Which of these steps are valid? Checking proposed lower bounds for the ³D° energy of Kr³⁰⁺

In Kr³⁰⁺, N = 6 electrons move around a fixed nucleus of charge Z = 36. In atomic units their nonrelativistic Hamiltonian is H = Σ h_i + Σ 1/r_ij, with h = −½∇² − Z/r and the second sum over the 15 pairs. We bound E, the lowest energy with total spin S = 1, orbital angular momentum L = 2 and odd parity, in the continuum and not just in a basis set. H conserves those and the z components of S and L, so we fix them all. States and levels of H always mean those of this sector. Working is shown rounded, but the final bounds have been verified in interval arithmetic from the exact integrals. Bounds on E are rounded outwards, and other bounds may be too. Some working uses unrounded values, so its last digits may not match, and a number printed as zero may only be small.

Shells and pairs
The levels of h are −Z²/2n², which is −648 for the K shell (1s) and −162 for the L shell (2s and 2p). Call everything orthogonal to them external, or X. There h ≥ −Z²/18 = −72.0. The lowest occupation of the shells is K²L⁴, with a one-electron energy of −(3/2)Z² = −1944. Its only ³D° term comes from the configuration 1s² 2s 2p³. Call it Φ. Here are the hydrogenic pair states, with the mean number of pairs that Φ has in each.
pair | number | ⟨r₁₂⟩ | ⟨1/r₁₂⟩
1s² ¹S | 1 | 0.06076 | 22.50
1s2s ¹S | 1/2 | 0.1714 | 8.346
1s2s ³S | 3/2 | 0.1739 | 6.765
1s2p ¹P° | 3/2 | 0.1419 | 9.355
1s2p ³P° | 9/2 | 0.1495 | 8.126
2s² ¹S | 0 | 0.2351 | 5.414
2s2p ¹P° | 1/2 | 0.1868 | 6.891
2s2p ³P° | 5/2 | 0.2474 | 4.781
2p² ¹S | 0 | 0.1898 | 7.805
2p² ³P | 3/2 | 0.2005 | 5.906
2p² ¹D | 3/2 | 0.1962 | 6.666
The pairs 2s² ¹S and 2p² ¹S have the same symmetry. The element between them is 0.05244 for r₁₂.

The upper bound
Summed over the pairs, the repulsion is 22.50 + (1/2)·8.346 + (3/2)·6.765 + (3/2)·9.355 + (9/2)·8.126 + (1/2)·6.891 + (5/2)·4.781 + (3/2)·5.906 + (3/2)·6.666 = 121.7, so the hydrogenic state has the energy −1822.3. With Z − q in place of Z in its orbitals, it has −(3/2)(Z² − q²) + 3.380(Z − q). That is least at q = 1.13, and gives E ≤ −1824.2. Hydrogenic orbitals with the separate charges 35.6 for 1s, 34.4 for 2s and 33.4 for 2p, made orthogonal in order of n, give E ≤ −1825.5.

A valid lower bound to start from
Bazley's inequality says that 1/r₁₂ ≥ Π(Π r₁₂ Π)⁻¹Π for any projector Π on pair states. For each pair we may choose Π according to where the other electrons are, since that commutes with everything that acts on the pair. Take Π to project on the KK, KL or LL pair states, whichever makes the number of K electrons 2. The resulting Hamiltonian conserves the occupation of the shells. With two K electrons, each pair within the K and L shells keeps a repulsion of 1/⟨r₁₂⟩. The exception is 2s² ¹S with 2p² ¹S, whose 2 × 2 matrix has to be inverted. That gives them 4.532 and 5.615, with −1.252 between them. All other pairs keep nothing.

Φ keeps a repulsion of 16.46 + (1/2)·5.834 + (3/2)·5.749 + (3/2)·7.047 + (9/2)·6.690 + (1/2)·5.352 + (5/2)·4.042 + (3/2)·4.987 + (3/2)·5.096 = 96.6, which gives an energy of −1847.4. Each other occupation that occurs in the sector has a floor under its energy.
occupation | one-electron energy ≥ | lowest term | repulsion kept | floor
K²L³X | −1854.0 | 1s² 2s² 2p with 1s² 2p³ ²P° | 66.2 | −1787.8
K²L²X² | −1764.0 | 1s² 2s² with 1s² 2p² ¹S | 43.8 | −1720.2
Of the remaining occupations that symmetry doesn't rule out, K²LX³ has the lowest floor, −1646.0.
So −1847.5 ≤ E ≤ −1825.5. Here, as exercises, are some proposals for other steps that a proof might take. We set them knowing the answers, and any of them may be wrong on purpose. An operator inequality has to hold in every state, so one test function can refute it, but only an argument can confirm it.

Proposal 1
For the pair state ψ = 1s2p ³P°, use 1/r₁₂ ≥ w|ψ⟩⟨ψ| with w = ⟨1/r₁₂⟩⟨r₁₂⟩²/⟨r₁₂²⟩.
Check: Here w = 8.126·0.1495²/0.02632 = 6.90. The sharpest test is the function f = r₁₂ψ, for which the left side is ⟨f|1/r₁₂|f⟩ = ⟨r₁₂⟩ = 0.149 and the right side is w⟨r₁₂⟩² = 0.154. So the step is false. The most that ψ can keep this way is 1/0.1495 = 6.69.

Proposal 2
Give both ψ = 2s2p ³P° and the excited pair ψ′ = 2s3p ³P° some repulsion, with 1/r₁₂ ≥ 3.9|ψ⟩⟨ψ| + 1.5|ψ′⟩⟨ψ′|.
Check: The mean distances are 0.2474 and 0.3914, whose inverses are 4.04 and 2.56, so each term would be valid alone. But the two states have the same symmetry, and r₁₂ has an element of size 0.0456 between them. The sum is valid exactly if the 2 × 2 matrix of r₁₂ is at most diag(1/3.9, 1/1.5). The diagonal margins are 0.00901 and 0.275, and their geometric mean, 0.0498, has to be at least that element. So the step is valid. The second coefficient could go up to 1.60.

Proposal 3
Turn a pair term into a one-electron term. If there are n L electrons, the number of pairs among them is at least 3.5n − 7.
Check: There are n(n − 1)/2 pairs. In Φ that is 6, against 7. Completing the square for any real n would need the constant 4²/2 = 8. But n is a whole number, and 3.5n − n(n − 1)/2 is then at most 8, which it reaches at n = 4. So the step is false.

Proposal 4
Keep part of the repulsion in all the other pair states too. With ψ = 1s2s ¹S, V = 1/r₁₂ and Q = 1 − |ψ⟩⟨ψ|, use V ≥ 4.11|ψ⟩⟨ψ| + 0.3QVQ.
Check: Bazley's loss Δ = 8.346 − 1/0.1714 = 2.51 is a Schur complement: it is what the coupling QVψ costs when all of QVQ is there to resist it. With only 0.7 of QVQ left, the cost is Δ/0.7 = 3.59, and it is reached by f = [1 + c(r₁₂ − ⟨r₁₂⟩)]ψ with c = 1/(0.7⟨r₁₂⟩) = 8.33. So ψ can keep up to 4.758, and the step is valid.

Proposal 5
Let each K electron screen the others like a point charge of 0.6. That is, for a pair with exactly one electron in the 1s orbital, take the mean of 1/r₁₂ to be at least 0.6 times the other electron's mean of 1/r.
Check: An L electron has ⟨1/r⟩ = Z/4. So the KL pairs of Φ would need a repulsion of at least 43.2, and have (1/2)·8.346 + (3/2)·6.765 + (3/2)·9.355 + (9/2)·8.126 = 64.9. So it holds in Φ. But it is false as an inequality, since an electron close to the nucleus has any large 1/r, while the potential of the 1s cloud never exceeds 36.

Proposal 6
Use Onsager's inequality, Σ 1/r_ij ≥ Σ (w∗σ)(r_i) − ½∫σ(w∗σ) − Nw(0)/2 for any charge σ, with w(r) = 1/r for r > 0.099, and (3 − r²/0.099²)/0.198 within.
Check: This w is at most 1/r. The argument also needs the w-energy of the electrons minus σ to be nonnegative, so the Fourier transform of w must be nonnegative. This w is the potential of a charged ball, with the transform (4π/k²)·3(sin u − u cos u)/u³, where u = 0.099k. That is negative at k = 61, so the argument is false.